Onsager's bound for 120 fermions with four internal states around a charge 120

In atomic units and in the continuum, 120 fermions of unit mass, each with four internal states, around a fixed charge 120 have H = Σ (pᵢ²/2 − 120/rᵢ) + Σ 1/rᵢⱼ, with 7140 pairs. Bound the lowest energy E.

Final and intermediate bounds are rounded outwards (lower ones down, upper ones up), with their coefficients rounded in the safe direction. Gaps and percentages come from the printed numbers.

1. Bare shells. The repulsion is positive and can be dropped. The levels −7200/n², with 4n² places each, fill as 4, 16, 36, 64, so E ≥ −7200·(4 + 16/4 + 36/9 + 64/16) = −115200.

2. Screened shells. Let v = δ/(e^(δr) − 1). Lowering the centrifugal 1/r² to v² + δv makes −120v solvable (Eckart), with levels −(120/n − nδ/2)²/2 for all ℓ < n. Once n²δ ≥ 240 a level counts as 0, which is higher. Their filled sum is at least
S = −2(120 − δ/2)² − 8(60 − δ)² − 18(40 − 3δ/2)² − 32(30 − 2δ)² = −115200 + 7200δ − 177δ².
A cloud with potential Q(1/r − v) turns p²/2 − 120/r into Q/120 of the screened operator plus 1 − Q/120 of the bare one, and each is filled separately.

3. One kernel for everything. The kernel w = 1/r − v has a positive Fourier transform (Mathieu's inequality), and w(0) = δ/2. So the w-energy of 120 unit charges and a central −Q, self-energies included, isn't negative: Σ 1/rᵢⱼ ≥ QΣ w(rᵢ) − (120 + Q²)δ/4. Here and below, the rows show the best Q from a scan of integers, and a few others.
Q = 60: E ≥ (1/2)S − (1/2)·115200 − (120/4 + 3600/4)δ ≥ −115200 + 2670δ − 88.5δ², at least −95070 for δ = 15.
Q = 80: E ≥ (2/3)S − (1/3)·115200 − (120/4 + 6400/4)δ ≥ −115200 + 3170δ − 118δ², at least −93940 for δ = 13.
Q = 120: E ≥ S − (120/4 + 14400/4)δ ≥ −115200 + 3570δ − 177δ², at least −97200 for δ = 10.

4. Onsager's inequality. The kernel (1 − e^(−μr))/r < 1/r is positive definite, and completing its square about a potential u(r)/r with u(0) = 0 gives Σ 1/rᵢⱼ ≥ Σ u(rᵢ)/rᵢ − ½∫(u′² + u″²/μ²)dr − 60μ. For u = Q(1 − rv) the integral term is Q²(δ + δ³/(5μ²))(15 − π²)/36, and (15 − π²)/36 < 1/7. The best μ/δ is near (Q²/1050)^(1/3).
Q = 60, μ = 1.5δ: E ≥ (1/2)S − (1/2)·115200 − (3600/7 + 3600/(35·1.5²) + 120·1.5/2)δ ≥ −115200 + 2950δ − 88.5δ², at least −90630 for δ = 17.
Q = 90, μ = 2δ: E ≥ (3/4)S − (1/4)·115200 − (8100/7 + 8100/(35·2²) + 120·2/2)δ ≥ −115200 + 4065δ − 132.8δ², at least −84110 for δ = 15.
Q = 120, μ = 2.4δ: E ≥ S − (14400/7 + 14400/(35·2.4²) + 120·2.4/2)δ ≥ −115200 + 4927δ − 177δ², at least −80920 for δ = 14.

5. A trial state. For this bound, take the filling 1s⁴ 2p¹² 2s⁴ 3d²⁰ 3s⁴ 3p¹² 4f²⁸ 4s⁴ 4p¹² 4d²⁰, which needn't be the atom's own. Average over determinants and drop exchange. By Newton's theorem each pair repels by at most ⟨1/r⟩ of its later member, so each subshell sees a point charge Z* and can be hydrogenic. Within a nodeless one there is a further factor 1 − C(4n, 2n)/16ⁿ, at most 5/8 for 1s, 0.73 for 2p, 0.78 for 3d and 0.81 for 4f. Some combination of hydrogenic 3d and 4d is orthogonal to the 3d already chosen, and serves as 4d with energy at most −Z*²/32; likewise for 2s, 3s, 3p, 4s and 4p.
1s⁴: Z* = 120 − 1.5·5/8 = 119.0625, energy −4·119.0625²/2 ≤ −28351
2p¹²: Z* = 120 − 4 − 5.5·0.73 = 111.985, energy −12·111.985²/8 ≤ −18810
2s⁴: Z* = 120 − 16 − 1.5 = 102.5, energy −4·102.5²/8 ≤ −5253
3d²⁰: Z* = 120 − 20 − 9.5·0.78 = 92.59, energy −20·92.59²/18 ≤ −9525
3s⁴: Z* = 120 − 40 − 1.5 = 78.5, energy −4·78.5²/18 ≤ −1369
3p¹²: Z* = 120 − 44 − 5.5 = 70.5, energy −12·70.5²/18 ≤ −3313
4f²⁸: Z* = 120 − 56 − 13.5·0.81 = 53.065, energy −28·53.065²/32 ≤ −2463
4s⁴: Z* = 120 − 84 − 1.5 = 34.5, energy −4·34.5²/32 ≤ −148
4p¹²: Z* = 120 − 88 − 5.5 = 26.5, energy −12·26.5²/32 ≤ −263
4d²⁰: Z* = 120 − 100 − 9.5 = 10.5, energy −20·10.5²/32 ≤ −68
The sum is −69563, and rounding up, E ≤ −69560.

Result: −80920 ≤ E ≤ −69560. Relative to the trial state's total binding, 69560, the gaps are 65.6% (no repulsion), 35.0% (Onsager, one kernel) and 16.3% (Onsager). Screening with Q = 120 closes 75.1% of the first gap.

Uncertified slack: at Q = 120 and δ = 14 the true one-particle levels are 1s⁴ −6385, 2s⁴ −1058, 2p¹² −1042, 3s⁴ −181, 3p¹² −166, 3d²⁰ −137, 4s⁴ −2.0, with 60 left near zero. They sum to about −47740, against S ≈ −49092, so step 2 loses 1352. A numerical mean field with exchange gives −73428, which is 3868 below the trial bound. That leaves 6140 of the gap 11360 to Onsager's step and that estimate's own error.

Second case. 120 fermions of unit mass, each with four internal states, around a fixed charge 127 have H = Σ (pᵢ²/2 − 127/rᵢ) + Σ 1/rᵢⱼ, with 7140 pairs.

1. Bare shells. The levels −16129/(2n²), with 4n² places each, fill as 4, 16, 36, 64, so E ≥ −(16129/2)·(4 + 16/4 + 36/9 + 64/16) ≥ −129040.

2. Screened shells. Their filled sum is at least
S = −2(127 − δ/2)² − 8(127/2 − δ)² − 18(127/3 − 3δ/2)² − 32(127/4 − 2δ)² = −129032 + 7620δ − 177δ².

3. Onsager's inequality. The kernel (1 − e^(−μr))/r < 1/r is positive definite, and completing its square about a potential u(r)/r with u(0) = 0 gives Σ 1/rᵢⱼ ≥ Σ u(rᵢ)/rᵢ − ½∫(u′² + u″²/μ²)dr − 60μ. The best μ/δ is near (Q²/1050)^(1/3).
Q = 60, μ = 1.5δ: E ≥ (60/127)S − (67/127)·129040 − (3600/7 + 3600/(35·1.5²) + 120·1.5/2)δ ≥ −129040 + 2950δ − 83.63δ², at least −103040 for δ = 18.
Q = 90, μ = 2δ: E ≥ (90/127)S − (37/127)·129040 − (8100/7 + 8100/(35·2²) + 120·2/2)δ ≥ −129040 + 4065δ − 125.5δ², at least −96130 for δ = 16.
Q = 120, μ = 2.4δ: E ≥ (120/127)S − (7/127)·129040 − (14400/7 + 14400/(35·2.4²) + 120·2.4/2)δ ≥ −129040 + 4927δ − 167.3δ², at least −92780 for δ = 15.
Q = 127, μ = 2.5δ: E ≥ S − (16129/7 + 16129/(35·2.5²) + 120·2.5/2)δ ≥ −129040 + 5092δ − 177δ², at least −92450 for δ = 14.

4. A trial state.
1s⁴: Z* = 127 − 1.5·5/8 = 126.0625, energy −4·126.0625²/2 ≤ −31783
2p¹²: Z* = 127 − 4 − 5.5·0.73 = 118.985, energy −12·118.985²/8 ≤ −21236
2s⁴: Z* = 127 − 16 − 1.5 = 109.5, energy −4·109.5²/8 ≤ −5995
3d²⁰: Z* = 127 − 20 − 9.5·0.78 = 99.59, energy −20·99.59²/18 ≤ −11020
3s⁴: Z* = 127 − 40 − 1.5 = 85.5, energy −4·85.5²/18 ≤ −1624
3p¹²: Z* = 127 − 44 − 5.5 = 77.5, energy −12·77.5²/18 ≤ −4004
4f²⁸: Z* = 127 − 56 − 13.5·0.81 = 60.065, energy −28·60.065²/32 ≤ −3156
4s⁴: Z* = 127 − 84 − 1.5 = 41.5, energy −4·41.5²/32 ≤ −215
4p¹²: Z* = 127 − 88 − 5.5 = 33.5, energy −12·33.5²/32 ≤ −420
4d²⁰: Z* = 127 − 100 − 9.5 = 17.5, energy −20·17.5²/32 ≤ −191
The sum is −79644, and rounding up, E ≤ −79640.

Result: −92450 ≤ E ≤ −79640. Relative to the trial state's total binding, 79640, the gaps are 62.0% (no repulsion) and 16.1% (Onsager). Screening with Q = 127 closes 74.1% of the first gap.

Uncertified slack: at Q = 127 and δ = 14 the true one-particle levels are 1s⁴ −7200, 2s⁴ −1225, 2p¹² −1209, 3s⁴ −228, 3p¹² −213, 3d²⁰ −183, 4s⁴ −7.0, 4p¹² −0.15, with 48 left near zero. They sum to about −55366, against S ≈ −57044, so step 2 loses 1678. A numerical mean field with exchange gives −84026, which is 4386 below the trial bound. That leaves 6746 of the gap 12810 to Onsager's step and that estimate's own error.

Rescaling step 1 shows that a state with kinetic energy T has a nuclear attraction of at most 2√(129040T). In the state of energy E, T = −E ≥ 79640 by the virial theorem, and the repulsion is the attraction less 2T. That falls with T here, so ⟨Σ 1/rᵢⱼ⟩ ≤ 2√(129040·79640) − 2·79640 ≤ 43500.